20 bosons on Haldane's sphere at 2l = 8 with V₀ repulsion

N = 20 bosons share the 9 orbitals of one Landau level on a sphere, a finite shell with l = 4. That is the value 2l = (1/2) N − 2 of the Read–Rezayi ν = 2 state. With n_m the number of pairs of angular momentum 2l − m (m even), and Haldane's pseudopotentials V_m as coefficients,
H = n₀.
Bound the ground-state energy E.

Bounds are rounded outwards (lower ones down, upper ones up), and the certificate's constant down. Gaps come from the printed numbers, and the shares of the excess are rounded to sum to 100%.

The 5 numbers n_m ≥ 0 sum to 190. Spread evenly over the pair states they give 71.78, the mean energy of all 3,108,105 states. The occupations 4 0 0 0 12 0 0 0 4 of the L_z orbitals give E ≤ 44.52. An unrestricted condensate (40 ms) gives E ≤ 47.72. The best vector in 61,731 occupation states (3 s) gives E ≤ 38.29. Gaps to the best upper bound are given as shares of the 33.49 gained below that mean.

Minimizing ⟨H⟩ over mean n_m, under conditions that every state obeys, bounds E from below. The rank-k density multipole has the square G_k = 20 + 2 Σ R_k(m) n_m ≥ 0, where the 6j symbol in R_k(m) = 9(−1)^m{4 4 8−m; 4 4 k} makes it a polynomial in x = (8 − m)(9 − m)/40 − 1: R₁ = x, R₂ = (120 x² + 3 x − 40)/77.
The G_k with k ≤ 1 leave the bound at the trivial 0.
With G₁ and G₂ alone, the minimum 28.27 has n₀ ≈ 28.27, n₂ ≈ 122.96 and n₈ ≈ 38.77, where R₂ ≈ 0.509, −0.514, 1.000 and G₁ = G₂ = 0. Dually, with rounded multipliers, every V_m ≥ 0.2098 + 0.6852 R₁ + 0.4753 R₂, and Σ R_k n_m ≥ −10, so E ≥ 190·0.2098 − 10·1.1605 ≥ 28.25.
With G₁, …, G₃ alone, the minimum 35.11 has n₀ ≈ 35.11, n₂ ≈ 99.19, n₄ ≈ 12.26 and n₆ ≈ 43.43, where R₃ ≈ 0.255, −0.155, 0.474, −0.217 and G₁ = G₂ = G₃ = 0. Dually, again with rounded multipliers, every V_m ≥ 0.2509 + 0.5632 R₁ + 0.4786 R₂ + 0.2154 R₃, so E ≥ 190·0.2509 − 10·1.2572 ≥ 35.09.
Each row gives the bound, and the multipole that its minimum violates most, both from unrounded n_m.
conditions | E ≥ | gap | worst multipole | time
G_k, k ≤ 1 | 0.00 | 114% | G₂ = −149 | <1 ms
G_k, k ≤ 2 | 28.27 | 30% | G₃ = −81 | <1 ms
G_k, k ≤ 3 | 35.11 | 9.5% | all ≥ 0 | <1 ms

A rounded certificate for the full linear program subtracts
0.282 G₁ + 0.239 G₂ + 0.108 G₃
from H, leaving the constant −12.58000 and pair energies ≥ 0.25047. So E ≥ 190·0.25047 − 12.58000 ≥ 35.00. The best trial state's excess of 3.29 over that sits, by unrounded values, in G₃ (59%), G₂ (32%) and n₈ (6%), with the other 3% in smaller terms. The unrounded certificate, which isn't printed, proves the stronger 35.11.

In all, 35.11 ≤ E ≤ 38.29, with the lower bound from the unrounded certificate.

The mean n_m at each optimum, and the structure factor from all the unrounded n_m (uncertified):
m | x | spread evenly | linear program | best trial
0 | 0.80 | 71.78 | 35.11 | 38.29
2 | 0.05 | 54.89 | 99.19 | 87.65
4 | −0.50 | 38.00 | 12.26 | 28.75
6 | −0.85 | 21.11 | 43.43 | 31.13
8 | −1.00 | 4.22 | 0 | 4.18
G_k/20 for k = 1, …, 8, linear program: 0, 0, 0, 3.98, 6.80, 1.31, 3.12, 3.39.
Best trial: 0.00, 0.22, 0.89, 3.81, 4.89, 2.72, 2.97, 3.33.

With the same H and other fluxes:
2l | E ≥ | E ≤
6 | 48.31 | 50.45
7 | 40.61 | 44.86
8 | 35.11 | 38.29
9 | 29.83 | 33.94
The cusp E(7) + E(9) − 2E(8) lies between −6.14 and 8.58, which leaves its sign open.